Is there a bond in the 1sσ state of an electron and the charges 0.8 and 0.6?

An electron in ℝ³ has H = −½Δ − 0.8/r_A − 0.6/r_B in atomic units, with A and B fixed R apart. In ξ = (r_A+r_B)/R and η = (r_B−r_A)/R, the level that becomes 1s in the united atom, 1sσ, has axial angular momentum m = 0, no node in ξ and no node in η. With its energy E(R), does W = E + 0.48/R have a well, or dip under its limit at infinite R?

Bounds are rounded outwards (lower ones down, upper ones up), with the well's depth and R²E rounded down, distances after "good to" up, and chords' coefficients to the nearest. The percentage comes from the printed numbers.

At large R, 1sσ becomes A's n = 1 parabolic state with n₁ = 0, n₂ = 0, at −8/25. There W ≈ −8/25 − 3/(25R) (uncertified), which attracts at long range through the charges 0.6 and −0.2 of the fragments.

With E = −2p²/R², 2r_Ar_B(H−E) is the sum of X = −∂(ξ²−1)∂ + p²(ξ²−1) − 1.4Rξ on ξ > 1 and Y = −∂(1−η²)∂ + p²(1−η²) − 0.2Rη on |η| < 1. X's lowest eigenvalue α and Y's lowest β grow with p and cancel at the level, so 1sσ lies above a trial energy exactly when α + β > 0 there. On Laguerre and Legendre series, X and Y are diagonal plus a sum of squares. Dropping the squares beyond a cut gives exact floors under α and β, and zeroing the coefficients beyond it gives ceilings.
An uncertified scan of the curve suggests three distances, and their energies the trial value W = −0.395, where p² = 0.24R + 0.1975R²:
R = 1.5, p² ≈ 0.80438: α ≥ −0.483 and β ≥ 0.508, so α + β ≥ 0.025.
R = 2, p² ≈ 1.2700: α ≤ −0.798 and β ≤ 0.787, so α + β ≤ −0.011.
R = 2.5, p² ≈ 1.8344: α ≥ −1.096 and β ≥ 1.108, so α + β ≥ 0.012.
So W is under −0.395 at 2 but above it at 1.5 and 2.5, and has a minimum between. Shorter cuts at N Laguerre and L Legendre terms show how many that takes:
N | L | W(1.5) ≥ | W(2) ≤ | W(2.5) ≥ | well? | time
2 | 2 | −0.6705 | −0.3909 | −0.8094 | undecided | 4 ms
2 | 4 | −0.3865 | −0.3977 | −0.3941 | yes | 4 ms
2 | 6 | −0.3863 | −0.3977 | −0.3928 | yes | 6 ms

Closer triples narrow it. W(2) is at least 0.00032 under W(1.9) and 0.00028 under W(2.1). W(2) is at least 1.2×10⁻⁵ under W(1.98) and 1.2×10⁻⁵ under W(2.02). W(2) is at least 8.8×10⁻⁸ under W(1.998) and 1.5×10⁻⁷ under W(2.002). So a minimum lies within 0.002 of 2, where W ≤ −0.3978.

Here are more enclosures along 1sσ. The kinetic energy T, and W's slope, which the virial theorem gives as −(W+T)/R from unrounded values, are uncertified.
R | E | W + 8/25 | T | slope
1.2 | [−0.7559, −0.7558] | [−0.0359, −0.0358] | 0.541 | −0.15
1.6 | [−0.6910, −0.6909] | [−0.0710, −0.0709] | 0.456 | −0.041
2 | [−0.6379, −0.6378] | [−0.0779, −0.0778] | 0.398 | 2×10⁻⁵
2.5 | [−0.5847, −0.5846] | [−0.0727, −0.0726] | 0.349 | 0.017
3.2 | [−0.5286, −0.5285] | [−0.0586, −0.0585] | 0.312 | 0.021
5 | [−0.4464, −0.4463] | [−0.0304, −0.0303] | 0.301 | 0.0099
6 | [−0.4229, −0.4228] | [−0.0229, −0.0228] | 0.309 | 0.0056

To cover the gaps between these points, note that the product RE falls as R grows, with slope −T. So a floor under E at R keeps W ≥ −0.46 inwards as far as (RE + 0.48)/(−0.46):
E(6) ≥ −0.423 gives RW ≥ −2.058, good to 4.5.
E(4.5) ≥ −0.463 gives RW ≥ −1.6035, good to 3.5.
E(3.5) ≥ −0.51 gives RW ≥ −1.305, good to 2.84.
E(2.84) ≥ −0.556 gives RW ≥ −1.09904, good to 2.39.
E(2.39) ≥ −0.596 gives RW ≥ −0.94444, good to 2.06.
E(2.06) ≥ −0.631 gives RW ≥ −0.81986, good to 1.79.
E(1.79) ≥ −0.665 gives RW ≥ −0.71035, good to 1.55.
E(1.55) ≥ −0.699 gives RW ≥ −0.60345, good to 1.32.
E(1.32) ≥ −0.736 gives RW ≥ −0.49152, good to 1.07.
E(1.07) ≥ −0.78 gives RW ≥ −0.3546, good to 0.78.
E(0.78) ≥ −0.839 gives RW ≥ −0.17442, good to 0.38.
E(0.38) ≥ −0.927 gives RW ≥ 0.12774, good to 0.
That is 12 steps. W ≥ −0.41 takes 31 steps (0.1 s). W ≥ −0.4 takes 78 steps (0.3 s).

As the lowest level of its symmetry, 1sσ also has a concave R²E, since in lengths scaled by R it is the minimum of expectation values that are linear in R. So its chords are floors. W ≥ −0.41 takes 6 chords, among them (coefficients rounded)
0.5 to 1: R²E from −0.2251 to −0.794, so W ≥ 0.3438/R² − 0.6578/R ≥ −0.3140
1 to 1.5: R²E from −0.794 to −1.589, so W ≥ 0.796/R² − 1.11/R ≥ −0.3870
1.5 to 2: R²E from −1.589 to −2.552, so W ≥ 1.3/R² − 1.446/R ≥ −0.4021
2 to 3: R²E from −2.552 to −4.89, so W ≥ 2.124/R² − 1.858/R ≥ −0.4064
3 to 6: R²E from −4.89 to −15.23, so W ≥ 5.45/R² − 2.96667/R ≥ −0.4038
The closer floor −0.39805 takes 13 chords.

So the least W for R ≤ 6 is in [−0.39805, −0.3978], a gap of 0.32% of the depth 0.0778 that comes next. 1sσ is bound by at least 0.0778 hartree (2.1 eV) against −8/25. Multiplying both charges by t, at R/t, multiplies E by t² and the repulsion by t³, so it stays bound for t < 1 + 0.0778×2/0.48, which is at least 1.32.